Bounds on the magnetization curve of the spin-1/2 Heisenberg antiferromagnet on the bilayer J₁–J₂ honeycomb lattice, J = (1, 1/2, 1/2)

Spins 1/2 sit on the infinite bilayer J₁–J₂ honeycomb lattice. Its 2D cell has four sites (A1 to A4), and A2(−1,0) is A2 shifted by (−1,0) cells. Each cell's 20 bonds form three symmetry classes:
class 1, J₁ = 1: A1–A2, A1–A2(−1,0), A1–A2(0,−1), A3–A4, A3–A4(1,0), A3–A4(0,1) (in a layer, making separate nets)
class 2, J₂ = 1/2: A1–A1(1,0), A1–A1(0,1), A1–A1(1,−1), A2–A2(1,0), A2–A2(0,1), A2–A2(1,−1), A3–A3(1,0), A3–A3(0,1), A3–A3(1,−1), A4–A4(1,0), A4–A4(0,1), A4–A4(1,−1) (in a layer, making separate nets)
class 3, J₃ = 1/2: A1–A4, A2–A3 (rungs, making dimers)
H = Σ J Sᵢ·Sⱼ − h Σ Sᶻᵢ counts each bond once, with ħ = 1. Bound the ground-state energy per site e at every h ≥ 0, and the field h* at which all spins become polarized.

Decimal bounds and ranges are rounded outwards (lower ends down, upper ends up). Gaps and the trial energy's size come from the rounded bounds.

Let c₁, c₂, c₃ be the mean of ⟨S·S⟩ over each class, and m that of ⟨Sᶻ⟩. Then e = (3/2)c₁ + (3/2)c₂ + (1/4)c₃ − hm. A piece with total spin T has Tᶻ ≤ T, so any rising line under its levels, plotted against T, is an operator inequality in Tᶻ. Averaged over the piece's symmetry copies, it holds for these means in any state. S₁, S₂, … are a piece's spins as listed, and a sum of spins shares its letter with its quantum number.

The bond A1–A2 has levels −3/4, 1/4 at T = 0, 1, so c₁ ≥ max[−3/4, 2m − 3/4].
The bond A1–A1(1,0) likewise gives c₂ ≥ max[−3/4, 2m − 3/4].
The bond A1–A4 likewise gives c₃ ≥ max[−3/4, 2m − 3/4].
(a) On the tetrahedron {A1, A2, A1(1,0), A1(0,1)}, T = S₁+S₂+S₃+S₄ gives S₁·S₂ + S₁·S₃ + S₁·S₄ + S₂·S₃ + S₂·S₄ + S₃·S₄ = (1/2)T(T+1) − 3/2. Its lowest level for each T is −3/2, −1/2, 3/2 at T = 0, 1, 2, and Tᶻ averages to 4m. So
  3c₁ + 3c₂ ≥ max[−3/2, 4m − 3/2, 8m − 5/2].

Minimizing e under these, with c₁ ≤ 1/4, c₂ ≤ 1/4, c₃ ≤ 1/4 and |m| ≤ 1/2, gives a broken line:
h | optimal c₁, c₂, c₃ | optimal m | e ≥
0 to 5/2 | 1/4, −3/4, −3/4 | 0 | −15/16
5/2 to 9/2 | 1/12, −1/4, −1/4 | 1/4 | −5/16 − (1/4)h
above 9/2 | 1/4, 1/4, 1/4 | 1/2 | 13/16 − (1/2)h
As e is concave in h, and its slope is at least −1/2, only the corners need proof, each by a positive combination of the inequalities:
  h = 0: e = (1/4)c₃ + (3/2)(c₁ + c₂) ≥ −3/16 − 3/4 = −15/16
  h = 5/2: e = (1/4)(c₃ − 2m) + (1/2)(3c₁ + 3c₂ − 4m) ≥ −3/16 − 3/4 = −15/16
  h = 9/2: e = (1/4)(c₃ − 2m) + (1/2)(3c₁ + 3c₂ − 8m) ≥ −3/16 − 5/4 = −23/16

Trial states give upper bounds. In the cone state the spins have azimuth 0° at A1, 180° at A2, 0° at A3, 180° at A4, advancing by 0° and 180° per cell along the axes, and one polar angle θ. So e ≤ −(5/16) sin²θ + (13/16) cos²θ − (1/2)h cos θ, which is least at cos θ = (2/9)h, up to 1.
State 1 has all spins up: c₁ = 1/4, c₂ = 1/4, c₃ = 1/4 and m = 1/2, so e ≤ 13/16 − (1/2)h.

The pieces are added one at a time below. Gaps are relative to 0.312, the size of the trial energy at h = 0. The last column is what the inequalities allow once e is at most the trial energy, before that is rounded.
h | e ≥ from bonds | with (a) | e ≤ | gap | m over its saturated value
0 | −2.438 | −0.938 | −0.312 (cone) | 201% | ≤ 0.50
1 | −2.438 | −0.938 | −0.368 (cone) | 183% | ≤ 0.62
2 | −2.438 | −0.938 | −0.534 (cone) | 129% | ≤ 0.73
3 | −2.438 | −1.063 | −0.812 (cone) | 80% | ≤ 0.84
4 | −2.438 | −1.313 | −1.201 (cone) | 36% | 0.35 to 0.95

Above h = 9/2 the lower bound equals the polarized state's energy, so h* ≤ 9/2 = 4.5. The cone is lower than that state up to h = 9/2. So h* = 9/2 exactly.